Zero-energy scattering off a soft barrier

(a) In three dimensions H = −∇² + V (ħ²/2m = 1), with V = 6 − 12r + 6r² for r < 1 and V = 0 beyond. The regular zero-energy solution with ℓ = 0 has the radial part 1 − a/r outside. Enclose a.
(b) The regular zero-energy solution with ℓ = 2 has the radial part r²(1 − a/r⁵) outside. The rest is as in (a).

Bounds are rounded outwards (lower ones down, upper ones up). Gaps and percentages come from the rounded numbers as printed.

(a) Write that part as f. Then f + Kf = 1, where K takes each rⁿ in Vf to (n + 3 − rⁿ⁺²)/((n + 2)(n + 3)). K is positive for the product (f, g) = ∫Vfg r²dr, and a = (1, (1 + K)⁻¹1). The Born terms are mₖ = (1, Kᵏ1).

m₀ = (1, 1) = 2 − 3 + 6/5 = 1/5. As K ≥ 0, a ≤ 1/5 = 0.2.

K1 = 1/2 − r² + r³ − 3r⁴/10, so m₁ = (1, K1) = 1 − 3/2 − 3/5 + 3 − 99/35 + 6/5 − 1/5 = 1/14. Schwinger's a ≥ 2(1, g) − (g, (1 + K)g) with constant g gives a ≥ m₀²/(m₀ + m₁) = (1/5)²/(19/70) = 14/95 > 0.147368.

m₂ = (K1, K1) = 1/2 − 3/4 − 9/10 + 3 − 69/35 − 9/5 + 21/5 − 87/25 + 867/550 − 39/100 + 27/650 = 53/2002. The same step on m₀ − a = (1, K(1 + K)⁻¹1) gives a ≤ m₀ − m₁²/(m₁ + m₂) = 1/5 − (1/14)²/(14/143) = 2029/13720 < 0.147887.

So 0.147368 ≤ a ≤ 0.147887, a gap of 0.35% of a itself. Numerically (uncertified) a ≈ 0.1478632. On the same scale the lower bound misses it by 0.33%, and the upper bounds 0.200000 and 0.147887 by 35% and 0.016%. The partial sums of the Born series Σ(−1)ᵏmₖ are 0.200, 0.129 and 0.155.

(b) Write that part as r²f. Then f + Kf = 1, where K takes each rⁿ in Vf to ((n + 7)/5 − rⁿ⁺²)/((n + 2)(n + 7)). K is positive for the product (f, g) = (1/5)∫Vfg r⁶dr, and a = (1, (1 + K)⁻¹1).

m₀ = (1, 1) = 6/35 − 3/10 + 2/15 = 1/210. As K ≥ 0, a ≤ 1/210 < 0.00476191.

K1 = 1/10 − 3r²/7 + r³/2 − r⁴/6, so m₁ = (1, K1) = 3/175 − 3/100 − 23/525 + 57/350 − 67/385 + 1/12 − 1/65 = 17/150150. Schwinger's a ≥ 2(1, g) − (g, (1 + K)g) with constant g gives a ≥ m₀²/(m₀ + m₁) = (1/210)²/(122/25025) = 143/30744 > 0.00465131.

m₂ = (K1, K1) = 3/1750 − 3/1000 − 53/5250 + 57/1750 − 199/13475 − 37/588 + 4117/31850 − 29/245 + 19/315 − 1/60 + 1/510 = 31/8576568. The same step on m₀ − a = (1, K(1 + K)⁻¹1) gives a ≤ m₀ − m₁²/(m₁ + m₂) = 1/210 − (17/150150)²/(1927/16493400) < 0.00465219.

So 0.00465131 ≤ a ≤ 0.00465219, a gap of 0.019% of a itself. Numerically (uncertified) a ≈ 0.004652177. On the same scale the lower bound misses it by 0.019%, and the upper bounds 0.00476191 and 0.00465219 by 2.4% and under 0.001%. The partial sums of the Born series Σ(−1)ᵏmₖ are 0.00476, 0.00465 and 0.00465.